Contact forces on a line: energy bounds for AAAABBB with masses 6 : 1

Particles on a continuous line, at zero total momentum, have H = Σpᵢ²/2mᵢ − Σgᵢⱼ δ(xᵢ − xⱼ), with ħ = 1, masses m_A = 6 and m_B = 1, and couplings g_AA = 1, g_AB = 4 and g_BB = 1. Like particles are bosons. Bound the bottom E of the spectrum of AAAABBB, and test its stability.

Bounds given as decimals are rounded outwards (lower ones down, upper ones up), and decimal values of ε down. Percentages come from the printed numbers.

Pairs. If the kinetic energy is shared out as Σaᵢⱼpᵢⱼ², with pᵢⱼ conjugate to xᵢ − xⱼ, each attractive pair contributes at least −g²/4a. With μ the reduced mass, the naive a = 1/(12μ) drops the pairs' overall motion, and Hall and Post's a = (mᵢ + mⱼ)/(2μΣm) does not. Their optimized version also mixes spectators' momenta into each pᵢⱼ (particles are numbered alphabetically). Percentages are gaps to the best upper bound, relative to its size.
The attractive pairs AA, AB and BB get a = (1/36, 7/72, 1/6) and E ≥ 6 × (−9) + 12 × (−288/7) + 3 × (−3/2) = −7731/14 (139%), or a = (2/27, 49/324, 2/27) and E ≥ 6 × (−27/8) + 12 × (−1296/49) + 3 × (−27/8) ≥ −347.8 (50%). With p₁₂ = (p₁ − p₂)/2, p₁₅ = (p₁ − p₅)/2 + (7/32)(p₂ + p₃ + p₄) + (25/96)(p₆ + p₇) and p₅₆ = (p₅ − p₆)/2, the shares can be a = (0.03674, 0.1963, 0.06124), rounded down, and E ≥ −297.6 (29%).

Orderings. Cut space into the orderings of the particles, and split each contact's g into shares y and y′ for the two orderings that meet there. In one ordering, give the particles numbers u that step up by y from left to right. Completing the squares |∂ᵢΨ + 2mᵢuᵢΨ|², with Σmu shifted to 0, absorbs those shares and leaves the energy ε = −2[Σmu² − (Σmu)²/Σm], so E ≥ min ε. One choice is y = g/2. Another is Barta's, 2mᵢuᵢ = −∂ᵢ ln ψ for ψ = exp(−Σκᵢⱼ|xᵢ − xⱼ|) with κ = μg, and then ε is ψ's local energy. Mirror images are counted together.
Here κ = 3 (AA), 24/7 (AB) and 1/2 (BB).
ordering | ε for y = g/2 | 2mu from ψ | its ε
AAAABBB | −217/3 | −135/7, −93/7, −51/7, −9/7, 89/7, 96/7, 103/7 | −16336/49
AAABABB | −8290/27 | −135/7, −93/7, −51/7, 41/7, 39/7, 96/7, 103/7 | −13336/49
AAABBAB | −8119/27 | −135/7, −93/7, −51/7, 41/7, 48/7, 87/7, 103/7 | −10384/49
AAABBBA | −880/3 | −135/7, −93/7, −51/7, 41/7, 48/7, 55/7, 135/7 | −7480/49
AABAABB | −8905/27 | −135/7, −93/7, −1, −3/7, 39/7, 96/7, 103/7 | −12304/49
AABABAB | −2047/3 | −135/7, −93/7, −1, −3/7, 48/7, 87/7, 103/7 | −1336/7
AABABBA | −18151/27 | −135/7, −93/7, −1, −3/7, 48/7, 55/7, 135/7 | −6448/49
AABBAAB | −9361/27 | −135/7, −93/7, −1, 0, 45/7, 87/7, 103/7 | −8368/49
AABBABA | −18094/27 | −135/7, −93/7, −1, 0, 45/7, 55/7, 135/7 | −5464/49
AABBBAA | −367 | −135/7, −93/7, −1, 0, 1, 93/7, 135/7 | −4528/49
ABAAABB | −748/3 | −135/7, −55/7, −45/7, −3/7, 39/7, 96/7, 103/7 | −13240/49
ABAABAB | −14323/27 | −135/7, −55/7, −45/7, −3/7, 48/7, 87/7, 103/7 | −10288/49
ABAABBA | −14092/27 | −135/7, −55/7, −45/7, −3/7, 48/7, 55/7, 135/7 | −7384/49
ABABAAB | −17398/27 | −135/7, −55/7, −45/7, 0, 45/7, 87/7, 103/7 | −9304/49
ABABABA | −1024 | −135/7, −55/7, −45/7, 0, 45/7, 55/7, 135/7 | −6400/49
ABBAAAB | −805/3 | −135/7, −55/7, −48/7, 3/7, 45/7, 87/7, 103/7 | −10288/49
BAAAABB | −1771/27 | −103/7, −87/7, −45/7, −3/7, 39/7, 96/7, 103/7 | −16144/49
BAAABAB | −7435/27 | −103/7, −87/7, −45/7, −3/7, 48/7, 87/7, 103/7 | −13192/49
BAABAAB | −327 | −103/7, −87/7, −45/7, 0, 45/7, 87/7, 103/7 | −1744/7
Halving is limited by ABABABA, where u = (0, 2, 4, 6, 8, 10, 12) and E ≥ −2[1484 − 162²/27] = −1024 (343%). Barta's choice is limited by AAAABBB, and gives E ≥ −16336/49 (44%).

Best shares. Maximizing min ε, with y + y′ ≥ g at each contact, is a convex problem, whose solution is rounded here. The last column compares its multipliers with the orderings' probabilities in the best one-term trial state, each rounded so that they add up to 1.
ordering | y | ε | probability
AAAABBB | 0.5, 0.5, 0.5, 5.18, 0.5, 0.5 | −236.6 | 0.071 / 0.054
AAABABB | 0.5, 0.5, 3, −1.18, 4.81, 0.5 | −236.5 | 0.063 / 0.054
AAABBAB | 0.5, 0.5, 3.21, 0.5, −0.81, 4.53 | −236.2 | 0.041 / 0.044
AAABBBA | 0.5, 0.5, 3.39, 0.5, 0.5, −0.53 | −236.2 | 0.016 / 0.023
AABAABB | 0.5, 0.88, 1, 0.5, 4.99, 0.5 | −236.7 | 0.066 / 0.060
AABABAB | 0.5, 1.03, 0.79, 2.73, −0.99, 4.67 | −236.3 | 0.044 / 0.048
AABABBA | 0.5, 1.18, 0.61, 2.96, 0.5, −0.67 | −236.8 | 0.017 / 0.025
AABBAAB | 0.5, 1.19, 0.5, 1.27, 0.5, 4.84 | −236.6 | 0.039 / 0.046
AABBABA | 0.5, 1.34, 0.5, 1.04, 2.55, −0.84 | −236.3 | 0.016 / 0.024
AABBBAA | 0.5, 1.45, 0.5, 0.5, 1.45, 0.5 | −236.4 | 0.006 / 0.009
ABAAABB | −1.18, 3.12, 0.5, 0.5, 5.07, 0.5 | −236.2 | 0.080 / 0.075
ABAABAB | −1.09, 2.97, 0.5, 2.89, −1.07, 4.72 | −237.1 | 0.055 / 0.060
ABAABBA | −0.98, 2.82, 0.5, 3.11, 0.5, −0.72 | −235.4 | 0.022 / 0.031
ABABAAB | −1.01, 2.81, 0.7, 1.11, 0.5, 4.9 | −236.2 | 0.050 / 0.057
ABABABA | −0.9, 2.66, 0.89, 0.89, 2.66, −0.9 | −238.0 | 0.010 / 0.015
ABBAAAB | −0.82, 0.5, 3.3, 0.5, 0.5, 4.98 | −236.4 | 0.051 / 0.060
BAAAABB | 5.18, 0.5, 0.5, 0.5, 5.2, 0.5 | −236.3 | 0.171 / 0.144
BAAABAB | 5.09, 0.5, 0.5, 3.07, −1.2, 4.82 | −237.0 | 0.124 / 0.116
BAABAAB | 5.01, 0.5, 0.93, 0.93, 0.5, 5.01 | −235.8 | 0.058 / 0.055
So E ≥ −238.0, and with six decimals in y, E ≥ −236.5 (2.2%, 0.2 s).

Upper bounds. The state exp(−Σ c × gap between neighbours) is continuous if each rate c depends only on the two groups that the gap separates, and an ordering then has weight Π1/c, as does its mirror image.
Barta's ψ has c = 135/7 (A|AAABBB), 103/7 (B|AAAABB), 228/7 (AA|AABBB), 190/7 (AB|AAABB), 199/7 (BB|AAAAB), 279/7 (AAA|ABBB), 235/7 (AAB|AABB), 34 (ABB|AAAB) and 288/7 (BBB|AAAA), and the weighted mean of its ε gives E ≤ −219.0. Rates (25, 13, 39, 31, 25, 43, 39, 37, 37) give −230.0, and a sum of six such terms gives −231.4 (9.2 s).

Result. The same method bounds the fragments, whose energies are the break-up thresholds. For the whole cluster, −236.5 ≤ E ≤ −231.4. The thresholds obey E(AAAABB) ≥ −152.5, E(AAABBB) ≥ −144.8, E(AAABB) + E(AB) ≥ −98.3 and E(AAAAB) + E(BB) ≥ −78.6, and the rest are no lower than the last, so AAAABBB is stable by at least 78.